Two-electron density-matrix bounds for triplet BC⁺ at 1.8 Å, (6e, 8o)

The bond is stretched from 1.52 to 1.8 Å. H is the Coulomb Hamiltonian of 6 electrons in the 8 natural orbitals of a ³A₂ CASSCF/cc-pVDZ solution, with 2 inner orbitals (2 a₁) kept full. This finite model is defined by its integrals in double precision, and its lower bounds say nothing about the continuum.

Orbitals (C2v labels; main atomic weights):
1 (a₁): σ; C 2s 52%, B 2s 28%
2 (a₁): σ*; B 2s 48%, C 2s 30%
3 (b₁), 4 (b₂): π; C 2p 80%, B 2p 20%
5 (a₁): σ; B 2p 41%, C 2p 38%
6 (b₁), 7 (b₂): π*; B 2p 77%, C 2p 20%
8 (a₁): σ*; B 2p 39%, C 2p 38%

The determinant Φ with occupations |22110000⟩ and unpaired spins up lies at −61.8886 hartree. E is H's lowest triplet eigenvalue, in millihartree (mEh) from there, and −E will be called the correlation energy. How closely does each positivity condition bound E, and what does it forbid?

Energy bounds are rounded outwards (lower ones down, upper ones up). The gaps and percentages that follow come from the printed numbers, and are rounded down where marked ≥.

⟨H⟩ is linear in the one- and two-electron density matrices (the moments), so its minimum under conditions that every state obeys is a lower bound, here certified in interval arithmetic. The minimizing moments are called the optimum. With annihilators a, occupations n = a†a and their total N, ⟨B†B⟩ ≥ 0 for any linear combination B of monomials aa (D), a†a† (Q) or a†a (G). For aaa (T1) or a†aa (T2), the three-electron terms cancel in ⟨B†B + BB†⟩ ≥ 0. With S_z = S = 1, the sum rules are ⟨X(N↑ − 4)⟩ = ⟨X(N↓ − 2)⟩ = ⟨XS₊⟩ = 0 for X = 1 or a†a. They fix 6 ↑↑, 8 ↑↓ and 1 ↓↓ electron pairs, and 6, 24 and 15 hole pairs. The 876 distinct moments fill blocks of these sizes.
operators | A₁ | A₂ | B₁ | B₂
D, Q, ΔS_z = 0 | 24 | 8 | 16 | 16
D, Q, ΔS_z = ±1 | 8 | 4 | 8 | 8
G, ΔS_z = 0 | 48 | 16 | 32 | 32
G, ΔS_z = ±1 | 24 | 8 | 16 | 16
T1, ΔS_z = ±1/2 | 64 | 48 | 56 | 56
T1, ΔS_z = ±3/2 | 12 | 16 | 14 | 14
T2, ΔS_z = ±1/2 | 224 | 144 | 184 | 184
T2, ΔS_z = ±3/2 | 64 | 48 | 56 | 56

H couples Φ by V = 149 mEh to a function with occupations |20112000⟩ that lies Δ = 366 above it, so those two alone reach about Δ/2 − √(V² + Δ²/4) = −53. Full CI (384 ³A₂ functions) gives a state Ψ with the leading weights |22110000⟩ 0.784, |20112000⟩ 0.074, |21111000⟩ 0.029, |21011100⟩ 0.022, |21101010⟩ 0.022, |22000110⟩ 0.0061 and occupations 1.954, 1.711, 0.966, 0.966, 0.249, 0.062, 0.062, 0.029. Another triplet lies only about 17 mEh higher, so an optimum may resemble a mixture of states more than Ψ. Ψ proves E ≤ −149.60 and is numerically exact, so a lower bound's gap to that is its own slack. Among cheaper upper bounds, CISD (85 functions) gives −132.6, CISDT (227 functions) gives −143.3 and CISDTQ (349 functions) gives −149.29, with excitations counted by orbital occupations.

In the ladder, Pauli caps each spin orbital at one electron. An eigenvalue is the least value of a condition's mean square over B with coefficients of norm 1, and the last column has those below −10⁻⁵ of the next two conditions, at each optimum.
conditions | E ≥ | gap | gap over −E | seconds | eigenvalues
D | −2012 | 1862.4 | 1245% | 0.4 | Q −1.9, G −6.2
D+Pauli | −1546 | 1396.4 | 933% | 0.4 | Q −0.88, G −2.8
DQ | −996 | 846.4 | 566% | 0.4 | G −1.5, T1 −0.47
DG | −190.2 | 40.6 | 27% | 0.5 | Q −0.037, T1 −0.046
DQG | −185.2 | 35.6 | 24% | 0.5 | T1 −0.022, T2 −0.046
DQG+T1 | −175.0 | 25.4 | 17% | 1.3 | T2 −0.020
DQG+T2 | −153.26 | 3.66 | 2.4% | 8.2 | –
DQG+T1+T2 | −153.26 | 3.66 | 2.4% | 9.4 | –

D alone lets orbital 2 [σ*] hold 2.66 electrons, and Pauli closes 25% of the D gap.

The D+Pauli optimum violates Q, for example on orbitals 1 [σ] and 2 [σ*]. Take B₁ = a†₂↑a†₂↓ and B₂ = a†₁↑a†₁↓.
rounded mean of | Ψ | D+Pauli
B₁†B₁ = (1−n₂↑)(1−n₂↓) = 1 − n₂↑ − n₂↓ + n₂↑n₂↓ | 0.093 | 0.121
B₂†B₂ = (1−n₁↑)(1−n₁↓) = 1 − n₁↑ − n₁↓ + n₁↑n₁↓ | 0.006 | −0.014
B₁†B₂ = a₂↓a₂↑a†₁↑a†₁↓ = a†₁↑a†₁↓a₂↓a₂↑ | 0.011 | −0.864
The last column's −0.014 for B₂ is already impossible, and the cross term makes it worse. For B = B₁ + B₂, ⟨B†B⟩ = 0.121 − 0.014 − 2×0.864 = −1.621, against 0.121 in Ψ. In all, Q closes 39% of the D+Pauli gap. Imposing this 2×2 block alone gives E ≥ −1487, or 11% of the gain from Q. All of Q on these 2 orbitals gives E ≥ −1448, or 18% of that gain.

The DQ optimum violates G, for example on orbitals 3 [π] and 6 [π*]. For B = a†₃↑a₆↑, B†B = (1−n₃↑)n₆↑ = n₆↑ − n₃↑n₆↑ has the mean 0.034 in Ψ, but −0.452 in that optimum. In all, G closes 96% of the DQ gap. Imposing this inequality alone gives E ≥ −991, or 0.6% of the gain from G. All of G on these 2 orbitals gives E ≥ −979, or 2.1% of that gain.

The DG optimum violates Q, for example on orbitals 3, 4 [π] and 6, 7 [π*]. Take B₁ = a†₆↑a†₇↑ and B₂ = a†₃↑a†₄↑.
rounded mean of | Ψ | DG
B₁†B₁ = (1−n₆↑)(1−n₇↑) = 1 − n₆↑ − n₇↑ + n₆↑n₇↑ | 0.915 | 0.917
B₂†B₂ = (1−n₃↑)(1−n₄↑) = 1 − n₃↑ − n₄↑ + n₃↑n₄↑ | 0.012 | −0.002
B₁†B₂ = a₇↑a₆↑a†₃↑a†₄↑ = a†₃↑a†₄↑a₇↑a₆↑ | −0.082 | −0.086
The last column's −0.002 for B₂ is already impossible, and the cross term makes it worse. For B = B₁ + 7B₂, ⟨B†B⟩ = 0.917 − 49×0.002 − 14×0.086 = −0.385, against 0.355 in Ψ. In all, Q closes 12% of the DG gap. Imposing this 2×2 block alone gains next to nothing. All of Q on these 4 orbitals gains next to nothing.

The DQG optimum violates T1, for example on orbitals 1 [σ], 3 [π] and 6 [π*]. For B = a₆↑a₃↑a₁↓ (braces are anticommutators), {B†, B} = n₁↓n₃↑n₆↑ + (1−n₁↓)(1−n₃↑)(1−n₆↑) = 1 − n₁↓ − n₃↑ − n₆↑ + n₁↓n₃↑ + n₁↓n₆↑ + n₃↑n₆↑ has the mean 0.010 in Ψ, but −0.011 in that optimum. In all, T1 closes 29% of the DQG gap. Imposing this inequality alone gains next to nothing. All of T1 on these 3 orbitals gains next to nothing.

The DQG optimum violates T2, for example on orbitals 1 [σ], 2 [σ*] and 5 [σ]. For B = a†₁↓a₅↑a₂↑, {B†, B} = (1−n₁↓)n₂↑n₅↑ + n₁↓(1−n₂↑)(1−n₅↑) = n₁↓ − n₁↓n₂↑ − n₁↓n₅↑ + n₂↑n₅↑ has the mean 0.018 in Ψ, but −0.014 in that optimum. In all, T2 closes 90% of the DQG gap. Imposing this inequality alone gains next to nothing. All of T2 on these 3 orbitals gives E ≥ −183.9, or 4.1% of the gain from T2.

The DQG+T1 optimum violates T2, for example on orbitals 3 [π] and 6 [π*]. Take B₁ = a†₃↓a₆↑a₃↑ and B₂ = a†₆↓a₆↑a₃↑.
rounded mean of | Ψ | DQG+T1
{B₁†, B₁} = n₃↑(1−n₃↓)n₆↑ + (1−n₃↑)n₃↓(1−n₆↑) = n₃↓ − n₃↑n₃↓ + n₃↑n₆↑ − n₃↓n₆↑ | 0.018 | 0.007
{B₂†, B₂} = n₃↑n₆↑(1−n₆↓) + (1−n₃↑)(1−n₆↑)n₆↓ | 0.012 | 0.003
{B₁†, B₂} = −[n₃↑n₆↑ − (1−n₃↑)(1−n₆↑)]a†₆↓a₃↓ = (1 − n₃↑ − n₆↑)a†₆↓a₃↓ | 0.009 | 0.011
In the last column the cross term's size exceeds the Cauchy–Schwarz limit √(0.007×0.003) = 0.005. For B = B₁ − B₂, ⟨B†B + BB†⟩ = 0.007 + 0.003 − 2×0.011 = −0.012, against 0.012 in Ψ. In all, T2 closes 86% of the DQG+T1 gap. Imposing this 2×2 block alone gains next to nothing. All of T2 on these 2 orbitals gains next to nothing.

The optima's moments, here and above, are uncertified. In this selection, n with no arrow counts both spins, and S is an orbital's spin.
rounded mean of | Ψ | DQG+T1+T2 | DQG+T1 | DQG | DQ
n₁ | 1.954 | 1.944 | 1.921 | 1.914 | 1.209
n₂ | 1.711 | 1.699 | 1.677 | 1.675 | 1.006
n₃, n₄ | 0.966 | 0.943 | 0.851 | 0.845 | 0.749
n₅ | 0.249 | 0.297 | 0.506 | 0.522 | 0.761
n₆, n₇ | 0.062 | 0.069 | 0.073 | 0.074 | 0.535
n₈ | 0.029 | 0.034 | 0.046 | 0.052 | 0.455
a†₅↑a†₅↓a₂↓a₂↑ | −0.247 | −0.239 | −0.197 | −0.218 | 0.177
a†₆↑a†₆↓a₂↓a₂↑ | −0.069 | −0.069 | −0.081 | −0.085 | −0.146
a†₈↑a†₈↓a₁↓a₁↑ | −0.051 | −0.055 | −0.077 | −0.093 | 0.101
S₃·S₄ | 0.230 | 0.217 | 0.158 | 0.151 | 0.047
S₅·S₆ | −0.012 | −0.012 | −0.008 | −0.009 | −0.040

So −153.26 ≤ E ≤ −149.60. CISD provably holds at least 132.6/185.2 ≥ 71.5% of the correlation energy by DQG, and 132.6/153.26 ≥ 86.5% by DQG+T1+T2.